Two-sided bounds for a Dirac particle in a Coulomb potential with a Gaussian well

In the continuum in three dimensions (ħ = c = 1, unit mass), the radial Dirac equations are G′ + κG/r = (1 + E − V)F and F′ − κF/r = (1 − E + V)G, with V = −0.3/r − 0.3e^(−0.5r²). The less singular solution is taken at r = 0. Bound the lowest level above −1 for κ = −1 (1s1/2), κ = −2 (2p3/2) and κ = 1 (2p1/2). Errors are relative to the binding energy 1 − E.

Bounds are rounded outwards (lower ones down, upper ones up). Errors come from the printed numbers.

Eliminating F shows that Q = ∫[(G′ + κG/r)²/(1 + E − V) + (1 − E + V)G²] dr vanishes on an eigenfunction. Its denominator is positive for E > −1, as V ≤ 0. Completing the square with any guess y(r) for −F/G gives Q ≥ ∫(1 + y²)(L − E)G² dr, where L = V + (1 − y² + y′ − 2κy/r)/(1 + y²). So E ≥ inf L. Since Q falls as E rises, any G with Q < 0 at a trial energy under 1 puts a level below it (Talman's minimax). Averages are taken in G². From a simple start, and with coefficients from convex optimization, each step adds the term that does best and can be rounded and proved in interval arithmetic, with near ties going to the shorter formula. A few of the others, picked by rank, are compared with it, using unrounded and uncertified optima. The tables give L at a few radii, the lower bound's error, and the time to round and prove it. Errors are measured from the middle of a validated node count's interval.

Take κ = −1 (1s1/2).
1. With y = 0.257, L = V + (0.933951 + 0.514/r)/1.066049 ≥ 0.876, tightest at r ≈ 1.0 and ∞.
2. Adding r/(4 + r²) removes 87% of the error. That gain would be 90% as large with r e^(−0.5r) and 8.2% with r/√(1 + r²). With y = 0.154 + 0.445r/(4 + r²), y′ + 2y/r = 0.308/r + 0.445(12 + r²)/(4 + r²)² and L ≥ 0.9151, tightest at r ≈ 1.1 and 4.3.
A node count gives 0.920974 < E < 0.920975.
step | L(0.4) | L(1.3) | L(2.6) | L(4.9) | L(9) | error | time
1 | 1.0545 | 0.8873 | 0.9359 | 0.9133 | 0.8963 | 57% | 10 ms
2 | 0.9408 | 0.9167 | 0.9247 | 0.9158 | 0.9273 | 7.4% | 0.1 s
G = r e^(−0.52r) has ⟨V⟩ ≈ −0.206063 and ⟨0.52²/(1.922 − V)⟩ ≈ 0.128059, whose sum is below −0.078, so E ≤ 0.922 (1.3%). G = r^0.93 e^(−0.485r) has ⟨V⟩ ≈ −0.2063788 and ⟨(0.07/r + 0.485)²/(1.92159 − V)⟩ ≈ 0.1279618, whose sum is below −0.07841, so E ≤ 0.92159 (0.78%). The Schrödinger equation gives about 0.92722, rest mass included, which these bounds exclude even without the node count.

Take κ = −2 (2p3/2).
1. With y = 0.123, L = V + (0.984871 + 0.492/r)/1.015129 ≥ 0.9701, tightest at r = ∞.
2. Adding r/√(4 + r²) removes 99% of the error. That gain would be 99% as large with e^(−0.5r). With y = 0.234 − 0.1577r/√(4 + r²), y′ + 4y/r = 0.936/r − 0.6308(5 + r²)/(4 + r²)^(3/2) and L ≥ 0.9884, tightest at r ≈ 13 and ∞.
3. Adding e^(−0.2r) removes 52% of the error. That gain would be 87% as large with r/√(25 + r²). With y = 0.27 − 0.1941r/√(4 + r²) − 0.013e^(−0.2r), y′ + 4y/r = 1.08/r − 0.7764(5 + r²)/(4 + r²)^(3/2) + 0.0026(r − 20)e^(−0.2r)/r and L ≥ 0.988508, tightest at r ≈ 7.8 and 23.
A node count gives 0.98860703 < E < 0.98860704.
step | L(4) | L(9) | L(15) | L(24) | L(40) | error | time
1 | 1.0163 | 0.9907 | 0.9825 | 0.9779 | 0.9748 | 162% | 10 ms
2 | 0.99293 | 0.98848 | 0.98841 | 0.98845 | 0.98846 | 1.8% | 0.2 s
3 | 0.99100 | 0.988519 | 0.988532 | 0.988510 | 0.988532 | 0.87% | 0.2 s
G = r² e^(−0.15r) has ⟨V⟩ ≈ −0.02256159 and ⟨0.15²/(1.988627 − V)⟩ ≈ 0.01118792, whose sum is below −0.011373, so E ≤ 0.988627 (0.18%). G = r^1.9 e^(−0.146r) has ⟨V⟩ ≈ −0.023135795 and ⟨(0.1/r + 0.146)²/(1.9886106 − V)⟩ ≈ 0.011746311, whose sum is below −0.0113894, so E ≤ 0.9886106 (0.031%).

Take κ = 1 (2p1/2).
1. With y = 0.075 − 1.408/(0.5 + r), y′ − 2y/r = −0.15/r + 5.632(1 + 3r)/(r(1 + 2r)²) and L ≥ 0.98742, tightest at r ≈ 13.
2. Adding r/√(100 + r²) removes 60% of the error. That gain would be 83% as large with e^(−0.5r). With y = 0.025 − 1.29/(0.5 + r) + 0.0484r/√(100 + r²), y′ − 2y/r = −0.05/r + 5.16(1 + 3r)/(r(1 + 2r)²) − 0.0968(50 + r²)/(100 + r²)^(3/2) and L ≥ 0.9879, tightest at r ≈ 7.6 and 20.
A node count gives 0.9882141 < E < 0.9882142.
step | L(3) | L(8.4) | L(15) | L(23) | L(40) | error | time
1 | 1.00406 | 0.98786 | 0.98747 | 0.98774 | 0.98812 | 6.7% | 90 ms
2 | 0.99767 | 0.98793 | 0.98794 | 0.98792 | 0.98814 | 2.7% | 0.2 s
G = r² e^(−0.16r) has ⟨V⟩ ≈ −0.02408173 and ⟨(3/r − 0.16)²/(1.988309 − V)⟩ ≈ 0.01238973, whose sum is below −0.011691, so E ≤ 0.988309 (0.80%). G = r^1.72 e^(−0.14r) has ⟨V⟩ ≈ −0.02456736 and ⟨(2.72/r − 0.14)²/(1.988237 − V)⟩ ≈ 0.01280402, whose sum is below −0.011763, so E ≤ 0.988237 (0.19%).

Without the node counts, the best bounds above put E(−2) − E(−1) between 0.0669 and 0.0736, and E(1) − E(−2) between −0.00072 and −0.00027, which fixes the sign of this spin–orbit splitting.